Sums of squares for the gap of a qutrit chain with a matrix-product ground state

On an infinite chain with the states |0⟩, |1⟩, |2⟩, Ω has amplitudes ⋯A(s₁)A(s₂)⋯, where
A(0) = [[2,1], [1,1]]
A(1) = [[1,1], [0,1]]
A(2) = [[1,−1], [1,2]]
In H = Σhᵢ, each h projects 2 adjacent sites on the kernel of their density matrix in Ω. Bound the bulk gap Δ.

All bounds are rounded outwards (lower ones down, upper ones up). The percentage width comes from the printed bounds, as does the percentage after “at least”, which is rounded down.

The entries of A(s₁)A(s₂) give the 2-site states that occur in Ω:
(1,1): 5|00⟩ + 2|01⟩ + 3|02⟩ + 3|10⟩ + |11⟩ + 2|12⟩ + |20⟩ + |21⟩
(1,2): 3|00⟩ + 3|01⟩ + 2|10⟩ + 2|11⟩ + |12⟩ − 3|22⟩
(2,1): 3|00⟩ + |01⟩ + 2|02⟩ + |10⟩ + |12⟩ + 4|20⟩ + |21⟩ + 3|22⟩
(2,2): 2|00⟩ + 2|01⟩ + |02⟩ + |10⟩ + |11⟩ + 2|12⟩ + 3|20⟩ + 3|21⟩ + 3|22⟩
They span 4 of 9 dimensions. Products of length 2 span all 2×2 matrices and 3 sites have exactly 4 zero-energy states. So on any longer stretch those differ only by their end indices, and Ω is the infinite chain's only one. The range of h is the orthogonal complement, spanned by these vectors:
|10⟩ − 2|12⟩ + |21⟩
|00⟩ + |01⟩ − |02⟩ − |11⟩ − |12⟩ − |20⟩ + |22⟩
|00⟩ + |02⟩ − 3|10⟩ + |21⟩ − |22⟩
3|11⟩ − |20⟩ − 2|21⟩ + 2|22⟩
|00⟩ − 3|01⟩ − 2|02⟩ + |10⟩ + |12⟩ + |20⟩ + |21⟩ − |22⟩

The transfer map E(X) = ΣA(s)XA(s)ᵀ is [[6,2,2,3], [3,5,0,0], [3,0,5,0], [2,3,3,6]] on X₁₁,X₁₂,X₂₁,X₂₂. From (x − 5)(x − 11)(x² − 6x + 12) = 0 its top eigenvalue is λ = 11, with left eigenvector L = [[30,19], [19,18]] and right R = [[2,1], [1,2]]. The next in modulus is 5, so the correlation length is 1.27.

One site has density matrix [[870,514,439], [514,330,242], [439,242,274]]/1474. A single mode Σₓe^(ikx)(Oₓ − ⟨O⟩)Ω is orthogonal to Ω, so Δ is at most its energy f/S, where f and S are the Fourier sums over all x of ⟨O₀†HOₓ⟩ and of the connected Cₓ = ⟨O₀†Oₓ⟩. Cₓ and S come from unrounded values:
O | ⟨O⟩ | C₀, C₁, C₂ | f | k | S | Δ ≤
|0⟩⟨0| | 435/737 | 0.242, 0.0181, 0.00581 | 0.2971 − 0.08267 cos k | 0 | 0.2926 | 0.733
|0⟩⟨1| | 257/737 | 0.102, 0.000209, 0.00305 | 0.1098 − 0.05582 cos k | 0 | 0.1157 | 0.467
|0⟩⟨2| | 0.298 | 0.0972, 0.00245, 0.00262 | 0.11478 − 0.029973 cos k | 0 | 0.11880 | 0.714
|1⟩⟨0| | 257/737 | 0.469, 0.000209, 0.00305 | 0.532 − 0.181 cos k | 0 | 0.482 | 0.729
|1⟩⟨1| | 15/67 | 780/4489, −0.0103, −0.00266 | 0.194 − 0.0912 cos k | 0 | 0.147 | 0.700
|1⟩⟨2| | 11/67 | 0.159, 0.0280, 0.0106 | 0.1887 − 0.007810 cos k | 0 | 0.2524 | 0.717
|2⟩⟨0| | 0.298 | 0.502, 0.00245, 0.00262 | 0.30615 − 0.10321 cos k | 0 | 0.52315 | 0.388
|2⟩⟨1| | 11/67 | 884/4489, 0.0280, 0.0106 | 0.09347 − 0.03493 cos k | 0 | 0.2904 | 0.202
|2⟩⟨2| | 137/737 | 0.151, −0.00458, 0.00179 | 0.128 − 0.0151 cos k | 0 | 0.150 | 0.753
Optimizing a plane wave of one tensor B that replaces the A's on 1, 2, 3, 4, 5 sites (8, 24, 72, 216, 648 parameters, 3 s) gives Δ ≤ 0.0597, 0.0577, 0.0574, 0.0574, 0.0574 at k = 0.

Lower bounds. Let εₘ be the least nonzero level of m consecutive terms with open ends. Terms more than 1 apart commute, so their products are ≥ 0, and ‖h‖ ≤ 1. Squaring the block and adding its translates, as Knabe did, then gives Δ ≥ (mεₘ − 1)/(m − 1), which no length below makes positive. More flexibly, a semidefinite program makes Σᵢⱼhᵢhⱼ/(m − |i − j|) − γΣhᵢ/m + Y⊗1 − 1⊗Y ≥ 0 on the block, where Y acts on the excited states of m − 1 terms, within each class of strings that they connect. Over all translates Y cancels and only distant products are missing, so H² ≥ γH and Δ ≥ γ.
m | largest matrix | εₘ ≥ | unknowns in Y | γ | seconds
2 | 27 | 0.1321 | 15 | fails (≈ −0.22) | 0.02
3 | 81 | 0.0977 | 276 | 0.0408 | 0.2
4 | 243 | 0.0856 | 3003 | 0.0553 | 10

What mattered at m = 3. Each version of that inequality is limited by a worst block state (uncertified), whose products at distance 0, 1, … add up to about the best γ, in units of its energy. With Y = 0 it has 22, 51, 27% of its energy on successive terms, whereas Y forces equal shares.
version | products by distance | γ
Y = 0 | 1.000, −1.354, 0.022 | none
no products beyond distance 1 | 1.000, −1.107 | none
full | 1.0000, −0.9968, 0.0377 | 0.0408

So 0.0553 ≤ Δ ≤ 0.0574, a width of 3.7% of the upper bound. The level ε₄ exceeds Δ by at least 49%. A ring of 9 sites has gap 0.0573 (uncertified).